Weighted clusters for the spin-1 Heisenberg model on a modulated simple cubic lattice, J = (−0.5, 0.8, 0.5, −1)

Spins 1 sit on an infinite simple cubic lattice with a periodic pattern of couplings. Its 3D cell has eight sites (A1 to A4, B1 to B4), and A3(1,0,1) is A3 shifted by (1,0,1) cells. Each cell's 24 bonds form four symmetry classes:
class 1, J₁ = −0.5: A1–A3(1,0,1), A1–A4(0,−1,0), A2–A3(1,1,0), A2–A4(0,0,−1) (making squares)
class 2, J₂ = 0.8: A1–B2, A1–B2(1,0,0), A2–B3, A2–B3(1,0,0), A3–B4, A3–B4(−1,0,0), A4–B1, A4–B1(−1,0,0) (making chains)
class 3, J₃ = 0.5: A1–B1, A1–B4, A2–B1, A2–B4, A3–B2, A3–B3, A4–B2, A4–B3 (making squares)
class 4, J₄ = −1: B1–B2(1,1,0), B1–B3(1,0,1), B2–B4(0,0,1), B3–B4(0,1,0) (making squares)
H = Σ J Sᵢ·Sⱼ counts each bond once, with ħ = 1. Bound the ground-state energy per site, e.

Bounds are rounded outwards (lower ones down, upper ones up). Gaps and percentages come from the printed numbers.

Let c₁, c₂, c₃, c₄ be the means of ⟨S·S⟩ over each class. Then e = −0.25 c₁ + 0.8 c₂ + 0.5 c₃ − 0.5 c₄. Adding angular momenta shows −c₁ ≥ −1 on a bond, −c₄ ≥ −1 on a bond, 2c₂ + c₃ ≥ −4 on a three-arm star (A1, B1, B2, B2(1,0,0)) and 2c₂ + 2c₃ ≥ −5 on a four-arm star (A1, B1, B2, B4, B2(1,0,0)). Multiplying by 0.25, 0.5, 0.3 and 0.1 and summing gives e ≥ −2.4500.

Any state bounds e from above. These repeat a unit along the given cell vectors, perhaps with commuting or disjoint gates on top, so that interval arithmetic can evaluate them on the infinite lattice.
optimized unit | repeated by | e ≤
eight unentangled spins | (1,0,0) (0,1,0) (0,0,1) | −2.05 + 10⁻⁶
eight spins with 24 commuting gates exp(−iθSᶻSᶻ), one a bond, in local axes | (1,0,0) (0,1,0) (0,0,1) | −2.1655
two 8-site clusters | (1,1,−1) (1,0,1) (0,1,0) | −2.1300
one 10-site, one 8-site and one 6-site cluster joined by six 3-site and three 2-site gates | (1,1,−1) (1,0,1) (0,1,1) | −2.1611

For Anderson's cluster bound, spread one cell's total couplings, −2 for c₁, 6.4 for c₂, 4 for c₃ and −4 for c₄, over the matching terms in a cluster, to make an operator W. Averaged over its symmetry copies, ⟨W⟩ = 8e in the ground state, so e ≥ λ/8 for its lowest eigenvalue λ. The weights can be tuned, and other terms added with weights that cancel over equivalent places, since neither changes that average. These are five of 22 clusters tried with tuned weights, each the best trade-off of bound and simplicity in its size range, except IV, picked as a weaker contrast:
I, a class-3 bond with four of its ten neighbours: A1, B1, A3(1,0,1), B3(1,0,1), B2, B2(1,0,0)
II, a class-4 bond with five of its ten neighbours: B1, B2(1,1,0), A1(0,1,0), A4, A1(1,1,0), A4(1,0,0), A2
III, a square with four of its 16 neighbours: A1, B4, B3(0,−1,0), A4(0,−1,0), A3, A2(0,−1,0), A3(1,0,0), A2(−1,−1,0)
IV, a square with four of its 16 neighbours: A1, B1, A4, B2, A2(0,0,1), A3(1,0,1), B4(0,0,1), B3(1,0,1)
V, a square with six of its 16 neighbours: A1, B4, B3(0,−1,0), A4(0,−1,0), A2, A3(0,−1,0), A3, A2(0,−1,0), A3(1,0,0), A2(−1,−1,0)

The table has certified lower bounds on e, with the number of free weights in brackets. The gap is from a row's best bound to the best trial state's energy, relative to that energy's magnitude, 2.1655.
cluster | sites | bonds by class | equal weights | tuned weights | added pair terms | added four-site terms | gap | seconds
I | 6 | 1+2+2+1 | −2.4826 | −2.4364 (1) | −2.4170 (4) | none free | 12% | 0.2
II | 7 | 2+4+1+1 | −2.4478 | −2.4215 (1) | −2.3865 (6) | −2.3865 (14) | 10% | 0.3
III | 8 | 3+4+2+1 | −2.3545 | −2.3533 (1) | −2.3533 (2) | none free | 8.7% | 0.2
IV | 8 | 2+4+4+2 | −2.4988 | none free | none free | none free | 15% | <0.1
V | 10 | 3+4+4+1 | −2.2869 | −2.2852 (2) | −2.2848 (6) | not run | 5.5% | 7
On V, tuned weights close 1.4% of the gap from −2.2869 and added pair terms 0.33%. The 7 sites of II beat the 8 of IV by 0.1123.

Number the sites of V from 1 to 10. Each row's terms share its weight evenly.
for | terms | equal weight | mean in a ground state of that W | tuned weight
c₁ | 1–4 | −2/3 | 0.990 | 0.4
c₁ | 7–10, 8–9 | −4/3 | 0.974 | −2.4
c₂ | 2–7, 2–9, 3–8, 3–10 | 6.4 | −1.271 | 6.4
c₃ | 1–2, 3–4 | 2 | −1.117 | 2
c₃ | 2–5, 3–6 | 2 | −1.125 | 2
c₄ | 2–3 | −4 | 0.929 | −4
Equal weights let c₁ be 0.974 on 7–10 but 0.990 on the equivalent 1–4. Tuning gives these two terms the weights −1.2 and 0.40, and both means become 0.977 in a mixture of the tuned W's lowest states. For total Sᶻ = 4, 5, 6, 7, 8, W's lowest levels are −18.2813, −18.2813, −18.2813, −13.5454, −8.1876, and no other sector goes below the least of them. With these rounded weights, interval Cholesky factorization proves W ≥ −18.2813, so e ≥ −2.2852.

The best lower bound is the table's entry for V with added pair terms, whose certificate isn't printed. So −2.2848 ≤ e ≤ −2.1655, which is 0.1155 to 0.2348 below the unentangled state's −2.05. Quantum Monte Carlo on 768 sites at temperature 1/20 gives an uncertified −2.1880 ± 0.0004, 81% of the way from the lower bound to the upper.
uncertified mean | optimum of cluster V | best trial state | difference × coefficient in e
c₁ | 0.9781 | 0.9418 | 0.0091
c₂ | −1.2615 | −1.1567 | 0.0838
c₃ | −1.1293 | −1.0677 | 0.0308
c₄ | 0.9326 | 0.9418 | −0.0046
The last column adds up to 0.1191, which differs from cluster V's gap of 0.1193 owing to rounding.

Retuning cluster III, without added terms, at other values of J₁ gives these bounds, beside its uncertified means:
J₁ | e ≥ | c₁ | c₂ | c₃ | c₄
−1.1 | −2.6452 | 0.98 | −1.24 | −1.30 | 0.93
−0.9 | −2.5477 | 0.97 | −1.24 | −1.31 | 0.92
−0.7 | −2.4504 | 0.97 | −1.25 | −1.31 | 0.92
−0.3 | −2.2565 | 0.97 | −1.25 | −1.31 | 0.91
−0.1 | −2.1599 | 0.96 | −1.25 | −1.32 | 0.90
0.3 | −1.9686 | 0.94 | −1.25 | −1.35 | 0.88
Used as a trial state at another J₁, the original ground state has energy e + (0.5 c₁)(J₁ + 0.5), which can't be below that row's bound. Since e ≤ −2.1655, J₁ = 0.3 gives c₁ ≥ (−1.9686 + 2.1655)/0.4 ≥ 0.492.